Adding strictly correlated electrons to 7 sites of a square lattice

A finite lattice model has any number of electrons, at most one per site. The sites are A (2,0), B (1,1), C (2,1), D (3,1), E (0,2), F (1,2), G (2,2):

      A
    B C D
  E F G

The Coulomb pair energy 60/r is rounded to w = 60, 42, 30, 27, 21, 19 at squared distances r² = 1, 2, 4, 5, 8, 10. For 0 ≤ x ≤ 0.7 the mean occupations are ρ = A x, B 0.3 + x, C 0.6, D 0.5, E 0.6, F 0.5, G 0.2 + x. A plan is a mixture of configurations (lists of occupied sites) with these means, and V(x) is the least mean repulsion of any plan.

The pair energies are
   B  C  D  E  F  G
A 42 60 42 21 27 30
B    60 30 42 60 42
C       60 27 42 60
D          19 27 42
E             60 30
F                60

Lower bounds. For a potential u on the sites, let c be the least of repulsion minus summed u over the 128 configurations. Averaging over a plan gives V(x) ≥ c + Σ u_i ρ_i(x), a line of slope u_A + u_B + u_G. Each u below is optimal at the stated x, and a configuration that attains c is in brackets.
1. At x = 0, u = (77, 101, 113, 87, 87, 113, 101) has c = 81 − 265 = −184 (AEG) and Σuρ = 270.5 + 279x, so V ≥ 86.5 + 279x.
2. At x = 0.7, u = (153, 207, 215, 141, 148, 210, 185) has c = 414 − 908 = −494 (ABCEG) and Σuρ = 492.4 + 545x, so V ≥ −1.6 + 545x.
3. Lines 1 and 2 cross at x ≈ 0.33, where u = (119, 152, 173, 117, 108, 159, 150) has c = 207 − 529 = −322 (ABEG) and Σuρ = 382.2 + 421x, so V ≥ 60.2 + 421x.
4. Lines 1 and 3 cross at x ≈ 0.19, where u = (100, 126, 138, 100, 100, 126, 114) has c = 129 − 364 = −235 (ACF) and Σuρ = 316.4 + 340x, so V ≥ 81.4 + 340x.
5. Lines 2 and 3 cross at x ≈ 0.50, where u = (135, 171, 189, 133, 127, 181, 169) has c = 340 − 735 = −395 (ABDEG) and Σuρ = 431.7 + 475x, so V ≥ 36.7 + 475x.
6. Lines 1 and 4 cross at x ≈ 0.08, where u = (87, 111, 123, 87, 87, 113, 101) has c = 129 − 323 = −194 (ACF) and Σuρ = 279.5 + 299x, so V ≥ 85.5 + 299x.
7. Lines 3 and 4 cross at x ≈ 0.26, where u = (106, 139, 157, 106, 106, 139, 127) has c = 129 − 402 = −273 (ACF) and Σuρ = 347.4 + 372x, so V ≥ 74.4 + 372x.
8. Lines 3 and 5 cross at x ≈ 0.44, where u = (135, 168, 189, 133, 124, 175, 166) has c = 340 − 726 = −386 (ABDEG) and Σuρ = 425.4 + 469x, so V ≥ 39.4 + 469x.
9. Lines 2 and 5 cross at x ≈ 0.55, where u = (140.5, 182, 200, 138.5, 138, 197.5, 180) has c = 340 − 779 = −439 (ABDEG) and Σuρ = 461.4 + 502.5x, so V ≥ 22.4 + 502.5x.
10. Lines 4 and 7 cross at x ≈ 0.22, where u = (100, 133, 145, 100, 100, 133, 121) has c = 129 − 378 = −249 (ACF) and Σuρ = 327.6 + 354x, so V ≥ 78.6 + 354x.
11. Lines 3 and 7 cross at x ≈ 0.29, where u = (111, 144, 165, 109, 108, 141, 132) has c = 207 − 495 = −288 (ABEG) and Σuρ = 358.4 + 387x, so V ≥ 70.4 + 387x.
12. Lines 2 and 9 cross at x ≈ 0.56, where u = (153, 197, 215, 141, 138, 200, 185) has c = 414 − 888 = −474 (ABCEG) and Σuρ = 478.4 + 535x, so V ≥ 4.4 + 535x.
13. Lines 9 and 12 cross at x ≈ 0.55, where u = (150.5, 192, 210, 138.5, 138, 197.5, 180) has c = 291 − 750 = −459 (ABCF) and Σuρ = 470.4 + 522.5x, so V ≥ 11.4 + 522.5x.

Upper bounds. At both ends, and wherever the highest line changes, a plan attains it:
x = 0: 0.3 BDE + 0.3 CF + 0.1 CDF + 0.1 CEF + 0.1 CEG + 0.1 DEG costs 0.3·91 + 0.3·42 + 0.1·129 + 0.1·129 + 0.1·117 + 0.1·91 = 86.5.
Lines 1 and 6, x = 1/20 = 0.05: 0.25 BDE + 0.2 CEG + 0.15 CDF + 0.15 CF + 0.1 BDF + 0.1 CEF + 0.05 AEG costs 0.25·91 + 0.2·117 + 0.15·129 + 0.15·42 + 0.1·117 + 0.1·129 + 0.05·81 = 100.45.
Lines 6 and 4, x = 4.1/41 = 0.1: 0.3 CEG + 0.2 BDE + 0.2 BDF + 0.1 ACF + 0.1 CDF + 0.1 CEF costs 0.3·117 + 0.2·91 + 0.2·117 + 0.1·129 + 0.1·129 + 0.1·129 = 115.4.
Lines 4 and 10, x = 2.8/14 = 0.2: 0.3 BDEG + 0.2 ACF + 0.1 BCE + 0.1 BDF + 0.1 CDF + 0.1 CEF + 0.1 CEG costs 0.3·205 + 0.2·129 + 0.1·129 + 0.1·117 + 0.1·129 + 0.1·129 + 0.1·117 = 149.4.
Lines 10 and 7, x = 4.2/18 = 7/30: 0.4 BDEG + 7/30 ACF + 0.1 CDF + 0.1 CEF + 1/15 BCE + 1/15 BCF + 1/30 CEG costs 0.4·205 + (7/30)·129 + 0.1·129 + 0.1·129 + (1/15)·129 + (1/15)·162 + (1/30)·117 = 161.2.
Lines 7 and 11, x = 4/15: 0.4 BDEG + 4/15 ACF + 2/15 BCF + 0.1 CDEF + 1/15 CEG + 1/30 BCE costs 0.4·205 + (4/15)·129 + (2/15)·162 + 0.1·235 + (1/15)·117 + (1/30)·129 = 173.6.
Lines 11 and 3, x = 10.2/34 = 0.3: 0.4 BDEG + 0.2 ACF + 0.2 BCF + 0.1 ACEG + 0.1 CDEF costs 0.4·205 + 0.2·129 + 0.2·162 + 0.1·228 + 0.1·235 = 186.5.
Lines 3 and 8, x = 20.8/48 = 13/30: 4/15 BCDF + 7/30 BDEG + 1/6 ABEG + 2/15 ACFG + 0.1 ACEF + 1/15 BCEG + 1/30 ACEG costs (4/15)·279 + (7/30)·205 + (1/6)·207 + (2/15)·279 + 0.1·237 + (1/15)·261 + (1/30)·228 = 7279/30.
Lines 8 and 5, x = 2.7/6 = 0.45: 0.25 BCDF + 0.2 BDEG + 0.15 ABEG + 0.15 ACFG + 0.1 ACEF + 0.1 BCEG + 0.05 ABDEG costs 0.25·279 + 0.2·205 + 0.15·207 + 0.15·279 + 0.1·237 + 0.1·261 + 0.05·340 = 250.45.
Lines 5 and 9, x = 14.3/27.5 = 0.52: 0.26 ABDEG + 0.24 BCEG + 0.18 BCDF + 0.14 ABFG + 0.08 ACFG + 0.06 CDEF + 0.04 ACEF costs 0.26·340 + 0.24·261 + 0.18·279 + 0.14·261 + 0.08·279 + 0.06·235 + 0.04·237 = 283.7.
Lines 9 and 13, x = 11/20 = 0.55: 0.275 ABDEG + 0.225 BCDF + 0.225 BCEG + 0.125 ABFG + 0.075 ACEFG + 0.05 ACFG + 0.025 ACEF costs 0.275·340 + 0.225·279 + 0.225·261 + 0.125·261 + 0.075·417 + 0.05·279 + 0.025·237 = 298.775.
Lines 13 and 12, x = 7/12.5 = 0.56: 0.28 ABDEG + 0.22 BCDF + 0.22 BCEG + 0.12 ABFG + 0.1 ACEFG + 0.04 ACFG + 0.02 ABCF costs 0.28·340 + 0.22·279 + 0.22·261 + 0.12·261 + 0.1·417 + 0.04·279 + 0.02·291 = 304.
Lines 12 and 2, x = 6/10 = 0.6: 0.2 ABDEG + 0.2 BCDF + 0.2 BCEG + 0.1 ABCEG + 0.1 ABDFG + 0.1 ABFG + 0.1 ACEFG costs 0.2·340 + 0.2·279 + 0.2·261 + 0.1·414 + 0.1·402 + 0.1·261 + 0.1·417 = 325.4.
x = 0.7: 0.4 ABDFG + 0.3 ABCEG + 0.2 BCEG + 0.1 BCDEF costs 0.4·402 + 0.3·414 + 0.2·261 + 0.1·427 = 379.9.
Mixing neighbouring plans attains it in between, so V is exact throughout. Its greatest sag below its end-to-end chord is 25.74, and relative to that the largest gap was 81% with 2 lines, 24% with 3, 13% with 4, 5.3% with 5 or 6, 2.9% with 7 or 8, 1.4% with 9 to 11 and 0.30% with 12.

At a kink two potentials are optimal, so their difference stops a combination of counts n from fluctuating:
x | slope | in every optimal plan
0.05 | 279 → 299 | n(ABC) = 1
0.1 | 299 → 340 | 15n(BC) + 13n(ADEFG) = 41
0.2 | 340 → 354 | n(BCFG) = 2
7/30 | 354 → 372 | 2n(C) + n(ABDEFG) = 4
4/15 | 372 → 387 | 8n(C) + 5n(ABG) + 3n(D) + 2n(EF) = 15, and also n(ABCEFG) = 3
0.3 | 387 → 421 | 9n(FG) + 4n(ABCD) = 17
13/30 | 421 → 469 | n(ABCDEFG) = 4
0.45 | 469 → 475 | 2n(F) + n(BEG) = 3
0.52 | 475 → 502.5 | 3n(F) + 2n(BCEG) + n(AD) = 8
0.55 | 502.5 → 522.5 | n(ABC) = 2
0.56 | 522.5 → 535 | 2n(BCG) + n(ADF) = 6
0.6 | 535 → 545 | n(BEF) = 2
For any bias b between 421 and 469, V(x) − bx is least at x = 13/30. Of the slope's overall rise of 266, the kinks where the total number is sharp carry 41 at x = 0.1 (three electrons) and 48 at x = 13/30 (four electrons).